The magnetization curve of the spin-(½, 1) Heisenberg dimerized J₁–J₂ chain

Each cell n ∈ ℤ has spins aₙ and bₙ of lengths ½ and 1 (ħ = 1), and

H = H₀ − h Sᶻ_total, with H₀ = Σₙ [aₙ·bₙ + 2 bₙ·aₙ₊₁ + 0.75 (aₙ·aₙ₊₁ + bₙ·bₙ₊₁)].

Bound M, the ground state's Sᶻ per cell, for h ≥ 0.

Bounds on energies, M and h are rounded outwards (lower ones down, upper ones up). Widths come from the printed bounds.

Let e(h) be the ground-state energy per cell. At h = 3, the translates of

K = 0.7 a₂·b₂ + 0.3 a₃·b₃ + 0.8 b₁·a₂ + 1.2 b₂·a₃ + 0.75 a₂·a₃ + 0.5 b₁·b₂ + 0.25 b₂·b₃ − 1.5 aᶻ₂ − 1.5 aᶻ₃ − 1.2 bᶻ₁ − 1.6 bᶻ₂ − 0.2 bᶻ₃

add up to H. The lowest sectors of K begin at −3.308 for total Sᶻ = 0 (26 states), −3.372 for 1 (22), −3.406 for 2 (13) and −3.244 for 3 (5). So e(3) ≥ −3.406.

Below, L ≤ e comes in the same way from clusters of up to seven spins, with the best added operator that cancels between translates. These are separate certificates, which are not printed, and L(3) = −3.3461 improves on the bound from K. A matrix-product state with ⟨H₀⟩ ≤ ε and magnetization m (both rounded safely) gives e ≤ U = ε − hm, rounded up. Reversing all spins shows that M ≥ 0 for h > 0. A ground state at h is a trial state at h′, so (h′ − h)M ≤ U(h) − L(h′), and the best h′ on each side gives the last column. A cluster certificate proves M = 1.5 for h > 5.228.

h | ε | m | U | L | proved M
0 | −2.4625 | 0 | −2.4625 | −2.512 | within ±0.11
0.5 | −2.4446 | 0.0698 | −2.4795 | −2.515 | 0 to 0.17
1 | −2.3808 | 0.1538 | −2.5346 | −2.563 | 0.03 to 0.27
1.5 | −2.2244 | 0.2765 | −2.6391 | −2.666 | 0.15 to 0.42
2 | −1.84529 | 0.5 | −2.84529 | −2.84617 | 0.35 to 0.51
2.5 | −1.84529 | 0.5 | −3.09529 | −3.0961 | 0.4982 to 0.5017
3 | −1.84529 | 0.5 | −3.34529 | −3.3461 | 0.499 to 0.594
3.5 | −1.0002 | 0.7512 | −3.6294 | −3.642 | 0.56 to 0.89
4 | −0.2556 | 0.9508 | −4.0588 | −4.073 | 0.83 to 1.04
4.5 | 0.1414 | 1.0445 | −4.5588 | −4.574 | 0.97 to 1.14
5 | 0.8558 | 1.1942 | −5.1152 | −5.128 | 1.08 to 1.40
5.5 | 2.4375 | 1.5 | −5.8125 | −5.8125 | 1.5

The trial energy −1.84529 − 0.5h exceeds L(2) by at most 0.00088 and L(3) by at most 0.00081, so 0.5 − 0.00088/(h − 2) ≤ M ≤ 0.5 + 0.00081/(3 − h) in between. For 2.25 ≤ h ≤ 2.75, this keeps M within 0.4964 to 0.5033, where 1/2 is 1/3 of saturation. The trial state at h = 2 has, averaged over n, ⟨aᶻₙ⟩ = −0.062, ⟨bᶻₙ⟩ = 0.562, ⟨aₙ·bₙ⟩ = 0.072, ⟨bₙ·aₙ₊₁⟩ = −0.937, ⟨aₙ·aₙ₊₁⟩ = −0.086 and ⟨bₙ·bₙ₊₁⟩ = 0.029.

At h = 2.5, the rows 2 and 3 give (−2.84617 + 3.09529)/0.5 ≤ M ≤ (−3.09529 + 3.3461)/0.5. That interval depends on the cluster (a run of sites in the order a₁, b₁, a₂, …) as follows. The row b₁…b₃ beats the −3.406 of K on the same cluster, because K has only simple weights and no other added operator.

best of up to three clusters of each length, by the sum of both L | L(2) | L(3) | M(2.5) | width, as a part of saturation | time
b₁…a₃ | −2.926 | −3.426 | 0.33 to 0.67 | 23% | 0.1 s
b₁…b₃ | −2.859 | −3.357 | 0.472 to 0.524 | 3.5% | 0.3 s
b₁…a₄ | −2.8489 | −3.3489 | 0.492 to 0.508 | 1.1% | 0.5 s
first table (up to 7 spins) | −2.84617 | −3.3461 | 0.4982 to 0.5017 | 0.23% | 3 s

The rounded table can't prove an exactly flat plateau, but it limits how wide one can be. A state of magnetization M has ⟨H₀⟩ ≥ L + hM for every row of the first table. To be a ground state it must lie at or below every trial energy, which is possible only between the fields listed here for chosen values of M.

M | ⟨H₀⟩ ≥ | lowest h | highest h
0 | −2.512 | 0 | (−2.3808 + 2.512)/0.1538 ≤ 0.86
1/2 | −1.8461 | (−1.8461 + 2.2244)/(0.5 − 0.2765) ≥ 1.69 | (−1.0002 + 1.8461)/(0.7512 − 0.5) ≤ 3.37
1 | −0.073 | (−0.073 + 1.0002)/(1 − 0.7512) ≥ 3.72 | (0.8558 + 0.073)/(1.1942 − 1) ≤ 4.79